A one-dimensional cluster A₃BC with contact forces

The real line holds three bosons A of mass 5, one particle B of mass 2 and one particle C of mass 2. H = Σpᵢ²/2mᵢ + Σgᵢⱼδ(xᵢ − xⱼ) over ten pairs (ħ = 1), where g(AA) = −1, g(AB) = −4, g(AC) = −1 and g(BC) = −2. Is A₃BC stable, and where is the bottom E of its spectrum?

Decimal bounds, including those on the margin of stability, are rounded outwards (lower ones down, upper ones up). Percentages come from the printed bounds.

A pair of reduced mass μ has the cusp exp(−κ|x|), with κ = −μg: κ(AA) = 1 × 5/2 = 5/2, κ(AB) = 4 × 10/7 = 40/7, κ(AC) = 1 × 10/7 = 10/7 and κ(BC) = 2 × 1 = 2. So A₂ is bound at −½ × 5/2 × 1 = −5/4, AB is bound at −½ × 40/7 × 4 = −80/7, AC is bound at −½ × 10/7 × 1 = −5/7 and BC is bound at −½ × 2 × 2 = −2.

Hall–Post: the internal kinetic energy is the sum of the pairs' relative ones with weights (mᵢ + mⱼ)/19, and each weight divides that pair's energy. That gives E ≥ −3 × (5/4)/(10/19) − 3 × (80/7)/(7/19) − 3 × (5/7)/(7/19) − 2/(4/19) = −45277/392 ≥ −115.5026.

Barta: E is at least the least Hψ/ψ of any positive ψ. The product ψ of the ten cusps cancels every δ, and decays in each gap at the rate a = Σκ of the pairs spanning it. With vᵢ = −∂ᵢ ln ψ/mᵢ, the ten orderings up to reflection have
ordering | a | v | Hψ/ψ = −Σ½mv² | probability, rounded to sum to 1
AAABC | 85/7, 135/7, 150/7, 44/7 | −17/7, −10/7, −3/7, 53/7, 22/7 | −4288/49 | 0.1308
AAACB | 85/7, 135/7, 150/7, 134/7 | −17/7, −10/7, −3/7, 8/7, 67/7 | −5548/49 | 0.0430
AABAC | 85/7, 135/7, 109/7, 44/7 | −17/7, −10/7, 13/7, 13/7, 22/7 | −2048/49 | 0.1800
AABCA | 85/7, 135/7, 109/7, 85/7 | −17/7, −10/7, 13/7, 12/7, 17/7 | −2008/49 | 0.0932
AACAB | 85/7, 135/7, 139/7, 134/7 | −17/7, −10/7, −2/7, 1/7, 67/7 | −5468/49 | 0.0463
AACBA | 85/7, 135/7, 139/7, 85/7 | −17/7, −10/7, −2/7, 27/7, 17/7 | −2428/49 | 0.0731
ABAAC | 85/7, 139/7, 109/7, 44/7 | −17/7, −27/7, 6/7, 13/7, 22/7 | −2448/49 | 0.1748
ABACA | 85/7, 139/7, 109/7, 85/7 | −17/7, −27/7, 6/7, 12/7, 17/7 | −344/7 | 0.0905
ACAAB | 85/7, 109/7, 139/7, 134/7 | −17/7, −12/7, −6/7, 1/7, 67/7 | −5448/49 | 0.0574
BAAAC | 134/7, 139/7, 109/7, 44/7 | −67/7, −1/7, 6/7, 13/7, 22/7 | −112 | 0.1109
The least value, in AAACB, proves E ≥ −5548/49 ≥ −113.2245. The probabilities go as 1/Πa, and averaging with their unrounded values gives E ≤ −68.4301.

The v need not be a gradient. Squaring ∂ᵢ + mᵢvᵢ proves E ≥ −max Σ½mv² whenever the separation speeds of two neighbours, before and after their exchange, add up to at least −2g: 2 for AA, 8 for AB, 2 for AC and 4 for BC. The optimum rounds to this, with v reversed and negated in mirror images.
ordering | v | Σ½mv²
AAABC | −2.35, −1.35, −0.35, 6.38, 3.76 | 73.51075
AAACB | −2.15, −1.15, −0.15, 0.98, 7.6 | 73.63915
AABAC | −3.07, −2.07, 1.65, 2.92, 3.91 | 73.6011
AABCA | −3.09, −2.09, 2.04, 2.39, 3.4 | 73.5642
AACAB | −2.25, −1.25, −0.27, 0.6, 7.48 | 73.4858
AACBA | −2.81, −1.81, −0.9, 2.75, 3.87 | 73.74525
ABAAC | −3.76, −2.99, 1.29, 2.29, 3.48 | 73.665
ABACA | −3.8, −2.8, 1.07, 2.16, 2.97 | 73.5201
ACAAB | −2.36, −1.53, −0.51, 0.49, 7.49 | 73.6155
BAAAC | −7.59, −0.36, 0.64, 1.64, 2.81 | 73.5762
In BAAAC, for instance, BA has 7.23 + 0.77 = 8 with ABAAC, AA has 2 × 1 = 2 and AC has 1.17 + 0.83 = 2 with BAACA. Hence E ≥ −73.74525.

For an upper bound, let the rate in a gap depend freely on the two groups that it separates: a = 14.5 for A–A₂BC, 16.2 for B–A₃C, 6.9 for C–A₃B, 21.2 for A₂–ABC, 20.9 for AB–A₂C, 17.8 for AC–A₂B and 20.2 for BC–A₃.
ordering | probability, rounded to sum to 1 | v | Σ½mv² | contacts Σga
AAABC | 0.1390 | −2.9, −1.34, 0.2, 6.65, 3.45 | 81.74 | −14.5 − 21.2 − 80.8 − 13.8 = −130.3
AAACB | 0.0592 | −2.9, −1.34, 0.2, 2, 8.1 | 95.22 | −14.5 − 21.2 − 20.2 − 32.4 = −88.3
AABAC | 0.1578 | −2.9, −1.34, 1.7, 2.18, 3.45 | 52.19 | −14.5 − 84.8 − 71.2 − 6.9 = −177.4
AABCA | 0.0751 | −2.9, −1.34, 1.7, 1.65, 2.9 | 52.15 | −14.5 − 84.8 − 35.6 − 14.5 = −149.4
AACAB | 0.0572 | −2.9, −1.34, 0.15, 0.94, 8.1 | 93.36 | −14.5 − 21.2 − 20.9 − 64.8 = −121.4
AACBA | 0.0639 | −2.9, −1.34, 0.15, 3.2, 2.9 | 56.80 | −14.5 − 21.2 − 41.8 − 58 = −135.5
ABAAC | 0.1601 | −2.9, −3.2, 0.62, 2.18, 3.45 | 56.01 | −58 − 83.6 − 17.8 − 6.9 = −166.3
ABACA | 0.0762 | −2.9, −3.2, 0.62, 1.65, 2.9 | 55.97 | −58 − 83.6 − 17.8 − 14.5 = −173.9
ACAAB | 0.0682 | −2.9, −1.65, −0.62, 0.94, 8.1 | 92.53 | −14.5 − 17.8 − 20.9 − 64.8 = −118
BAAAC | 0.1433 | −8.1, −0.94, 0.62, 2.18, 3.45 | 92.56 | −64.8 − 20.9 − 17.8 − 6.9 = −110.4
The unrounded entries give E ≤ −70.9668, and sums of 3, 8 and 24 such functions, with identical particles told apart and then symmetrized, give −71.2669, −71.6126 and −71.7352 (4.2 s).

Against E ≤ −71.7352, relative gaps are 61% for Hall–Post, 58% for Barta and 2.6% for the unrounded v, whose bound is −73.5884 (30 ms). Uncertified, the optimum's multipliers (and the trial state) give probability 0.139 (0.155) to ABAAC, 0.134 (0.152) to AABAC and 0.172 (0.151) to BAAAC, the trial state's three likeliest orderings, while ⟨δ⟩ is 6.78 (7.18) for AA, 8.63 (8.23) for AB, 4.47 (4.59) for AC and 4.92 (4.68) for BC.

The same bound on the fragments gives thresholds of at least −59.8739 for C + A₃B, at least −40.2644 for A + A₂BC, at least −31.9643 for AC + A₂B, at least −17.8522 for A₂ + ABC, at least −14.9704 for AB + A₂C, at least −9.7302 for B + A₃C and −7 for BC + A₃. So A₃BC is stable, by at least 11.8613, or about 17% of |E|.